Free energy of the hard-core lattice gas on the trilayer square lattice

The infinite trilayer square lattice has sites A, B and C in each cell (x,y). The bonds are A–A(1,0), A–A(0,1), A–B, B–B(1,0), B–B(0,1), B–C, C–C(1,0), C–C(0,1) and their translates, where a bare letter means cell 0. Each site holds n = 0 or 1 particles. The Boltzmann weight has a factor (1 − nᵢnⱼ) for each bond and (2/3)^nᵢ for each site. Z sums these weights on a box of N sites with free boundaries. Bound p = lim (ln Z)/N, which is −βf per site.

Bounds are rounded outwards (lower ones down, upper ones up). Gaps and percentages come from the printed numbers.

Label sublattices by x + y mod 2, and give the states 0, 1 independent probabilities (1, 0) on A₀, B₁ and C₀; (3/5, 2/5) on A₁, B₀ and C₁, which breaks no exclusion. By Gibbs–Bogoliubov, p is at least any state's entropy plus its mean log weight, here 0.3365 + (1/5) ln(2/3), so p ≥ 0.2554.

Order the sites by y, then x, then letter, and write the weight as a product of one factor W per site, which depends on that site and on a few earlier ones, its shield. Summing over the last site turns its W into a number R(shield), and so on backwards, so each site multiplies Z by between min R and max R. Moving a positive factor from some sites in one W to their translates in another leaves p unchanged, and can make R more even. Each site is numbered 0, and its shield 1, 2, … is the first k of its list, but always includes those before the semicolon, with which it interacts.
A: A(−1,0), A(0,−1); B(−1,0), B(0,−1), A(1,−1), B(1,−1), C(−1,0), A(2,−1), C(0,−1), B(2,−1), C(1,−1), A(3,−1)
B: A, B(−1,0), B(0,−1); C(−1,0), B(1,−1), C(0,−1), C(1,−1), B(2,−1), A(1,−1), C(2,−1), A(−1,0), A(2,−1)
C: B, C(−1,0), C(0,−1); C(1,−1), B(1,−1), C(2,−1), A, B(−1,0), B(2,−1), A(1,−1), C(3,−1), C(−2,0)
States that break an exclusion within the shield cannot occur, and are left out.

With nothing moved, only the sites that interact with site 0 matter.
A: W = (1 − n₀n₁)(1 − n₀n₂) · (2/3)^n₀, so R(00) = 1 + 2/3 = 5/3, R(01) = R(10) = R(11) = 1.
B: W = (1 − n₀n₁)(1 − n₀n₂)(1 − n₀n₃) · (2/3)^n₀, so R(000) = 1 + 2/3 = 5/3, and otherwise R = 1.
C: W = (1 − n₀n₁)(1 − n₀n₂)(1 − n₀n₃) · (2/3)^n₀, so R(000) = 1 + 2/3 = 5/3, and otherwise R = 1.
Hence 1 × 1 × 1 ≤ e^(3p) ≤ 5/3 × 5/3 × 5/3, and 0.000 ≤ p ≤ 0.511.

At k = 2, move factors from 1 of A to 0 of A; 2 of A to 0 of A; 3 of B to 0 of B; 1 of C to 0 of B; 2 of C to 0 of C and 3 of C to 0 of C.
A: W = (1 − n₀n₁)(1 − n₀n₂) · (2/3)^n₀ · (5/6)^(2n₀ − n₁ − n₂), so R(00) = 1 + 25/54 = 79/54, R(01) = R(10) = 6/5, R(11) = 36/25.
B: W = (1 − n₀n₁)(1 − n₀n₂)(1 − n₀n₃) · (2/3)^n₀ · (5/7)^(n₀ − n₃) · (6/7)^n₀, so R(000) = 1 + 20/49 = 69/49, R(010) = R(100) = R(110) = 1, and otherwise R = 7/5.
C: W = (1 − n₀n₁)(1 − n₀n₂)(1 − n₀n₃) · (2/3)^n₀ · (7/6)^(−2n₀ + n₁ + n₂ + n₃), so R(000) = 1 + 24/49 = 73/49, R(001) = R(010) = R(100) = 7/6, R(011) = R(101) = R(110) = 49/36, R(111) = 343/216.
Hence 6/5 × 1 × 7/6 ≤ e^(3p) ≤ 79/54 × 69/49 × 343/216, and 0.112 ≤ p ≤ 0.396.

Next, arbitrary moved factors are optimized for each side separately, the lower one by a local search. The upper bound is then the Markov entropy decomposition, which replaces the entropy per site by that of a site given its shield. Gaps are relative to Δ ≈ 0.298, the midpoint of the best bounds.
k | shield states | p ≥ | p ≤ | gap/Δ | time
2 | 20 | 0.276 | 0.377 | 34% | 0.07 s
3 | 22 | 0.276 | 0.357 | 27% | 0.05 s
4 | 33 | 0.276 | 0.340 | 21% | 0.07 s
5 | 53 | 0.279 | 0.316 | 12% | 0.09 s
6 | 87 | 0.283 | 0.307 | 8.1% | 0.1 s
8 | 204 | 0.289 | 0.307 | 6.0% | 0.1 s
10 | 485 | 0.2948 | 0.3042 | 3.2% | 0.2 s
12 | 1,138 | 0.2955 | 0.3008 | 1.8% | 2 s

Adding A(1,−1) for A, B(1,−1) for B and B(1,−1) for C at k = 5 divides the gap by 1.7, while adding B(−1,0) for A at k = 3 removes 20% of it. The Bethe approximation, 0.2939, lies 0.54% of Δ below the best lower bound. At k = 10, the upper bound is 0.511 with nothing moved, 0.3767 with one-site factors, 0.3114 with pairs, 0.3044 with triples and 0.3042 with four-site factors, as with all factors.

The local distribution that attains the k = 12 upper bound has, uncertified, ⟨nᵢ⟩ = 0.182, against 0.200 in the product state. With the weight (2/3)^(nᵢ) changed to w^(nᵢ), w = 5/9 gives p ≤ 0.2690 and w = 4/5 gives p ≤ 0.3354. As p is convex in ln w, with slope ⟨nᵢ⟩, chords to p ≥ 0.2955 prove 0.145 ≤ ⟨nᵢ⟩ ≤ 0.219, averaged over sites. For the entropy s = p − ⟨nᵢ⟩ ln(2/3) that means 0.354 ≤ s ≤ 0.390, out of ln 2 = 0.693.